Glauber dynamics of a lattice gas on the star lattice 3.12.12

Every site of the star lattice 3.12.12 (each site has 2 triangle bonds and 1 linking bond) has a particle (●) or none (○). A configuration's weight has a factor 0 per triangle bond with both ends occupied, 2 per linking bond with both ends occupied and 1/3 per particle. At rate 1 each site is redrawn given the rest. Bound the generator's least nonzero decay rate Δ, for all large periodic systems whose sides are multiples of 6 cells.

All bounds and ranges are rounded outwards (lower limits down, upper ones up). The percentage width comes from the printed bounds.

Dobrushin's bound. A one-site difference between two coupled copies heals at rate 1. It spreads to a neighbour no faster than its influence, the total variation by which it changes that neighbour's law. So Δ ≥ 1 − Σ influence. Throughout, outside neighbours are treated as independent, even if shared or adjacent, which only adds cases. A site's law, as one neighbour (the partner) changes, with one row for each value of its odds:
other neighbours | odds ●:○ without the partner | P(●) if the partner is ●, ○ | influence
triangle bond:
triangle ●, linking ● | 0:1 | 0, 0 | 0
triangle ○, linking ● | 2:3 | 0, 2/5 | 2/5
triangle ○, linking ○ | 1:3 | 0, 1/4 | 1/4
linking bond:
triangle ●● | 0:1 | 0, 0 | 0
triangle ○○ | 1:3 | 2/5, 1/4 | 3/20
Here 1 − (2·2/5 + 1·0.15) gives Δ ≥ 1/20.

Pairs. Minus the generator is a sum H of projectors hₓ = 1 − (conditional average over site x), which commute unless adjacent, so H² ≥ H + Σ{h,h′} over bonds. Also {h,h′} ≥ −c(h + h′), with c the two sites' maximal correlation given the rest. The largest distinct values:
bond | their odds without each other | joint weights | c²
triangle | 2:3, 2:3 | [[0,2], [2,3]] | 4²/(2·5·2·5) = 4/25
linking | 1:3, 1:3 | [[2,3], [3,9]] | 9²/(5·12·5·12) = 9/400
So the largest c on each bond equals the largest influence, and this gains nothing on Dobrushin.

The coefficient of h may depend on the other sites, which h leaves alone. An exact check shows {h,h′} + ah + a′h′ ≥ 0 with these a, listed by the site's odds without its partner, for partner ●, ○ (a dash where h vanishes):
linking bond: 1:3 → −0.02, 0.28
triangle bond: 2:3 → –, 0.41; 1:3 → –, 0.26
Over its bonds, a site's a add up to −0.02 + 2·0.41 = 0.8 amid triangle ○○, linking ●; 0.28 + 2·0.26 = 0.8 amid triangle ○○, linking ○. The largest possible sum is 0.8, so Δ ≥ 0.2.

Clusters. A semidefinite program shares the products in H² among the bonds and the connected sets of k sites, so that each set's Σb{h,h′} + Σah is ≥ 0 for every boundary. Then Δ ≥ 1 − Σa, summed over the sets that contain a site.
k | shapes | boundary cases | Δ ≥ (each a constant) | Δ ≥ (each a depends on the neighbours) | unknowns in the latter | seconds
2 | 2 | 7 | 0.0499 | 0.226 | 4 | 0.02
3 | 2 | 22 | 0.457 | 0.551 | 16 | 0.04
4 | 3 | 42 | 0.522 | 0.601 | 30 | 0.08
5 | 3 | 78 | 0.553 | 0.604 | 51 | 0.2
Without the positive products of non-neighbours, k = 5 gives 0.561.

Upper bound. Δ ≤ ⟨H²⟩/⟨H⟩ for any test function. Take Σεₓuₓ, with u = 1, 0 on ●, ○ and ε having phases in multiples of π/3 whose differences have mean cosine −1/2 on triangle bonds and 1 on linking bonds (averaging over the pattern's symmetric images gives every such bond that mean). With dₓ = hₓuₓ, the ratio is 1 + 2Σ_bonds Re(ε*ε′)⟨dd′⟩/Σ_sites |ε|²⟨d²⟩. Each average lies between its extremes over all boundary conditions of a surrounding patch:
patch | ⟨d²⟩ | ⟨dd′⟩ triangle | ⟨dd′⟩ linking | Δ ≤
6 sites (0.01 s) | 0.115 to 0.139 | 0.0299 to 0.0382 | −0.014 to −0.0079 | 0.729
10 sites (0.02 s) | 0.123 to 0.132 | 0.0333 to 0.0359 | −0.014 to −0.0119 | 0.658
14 sites (0.03 s) | 0.126 to 0.129 | 0.0341 to 0.0352 | −0.0135 to −0.0122 | 0.642
20 sites (0.6 s) | 0.1263 to 0.1273 | 0.0345 to 0.035 | −0.0129 to −0.0125 | 0.631
Per cell, the last is 1 + (−6·0.0345 − 6·0.0125)/(6·0.1273). So 0.604 ≤ Δ ≤ 0.631, a width of 4.3% of the upper bound.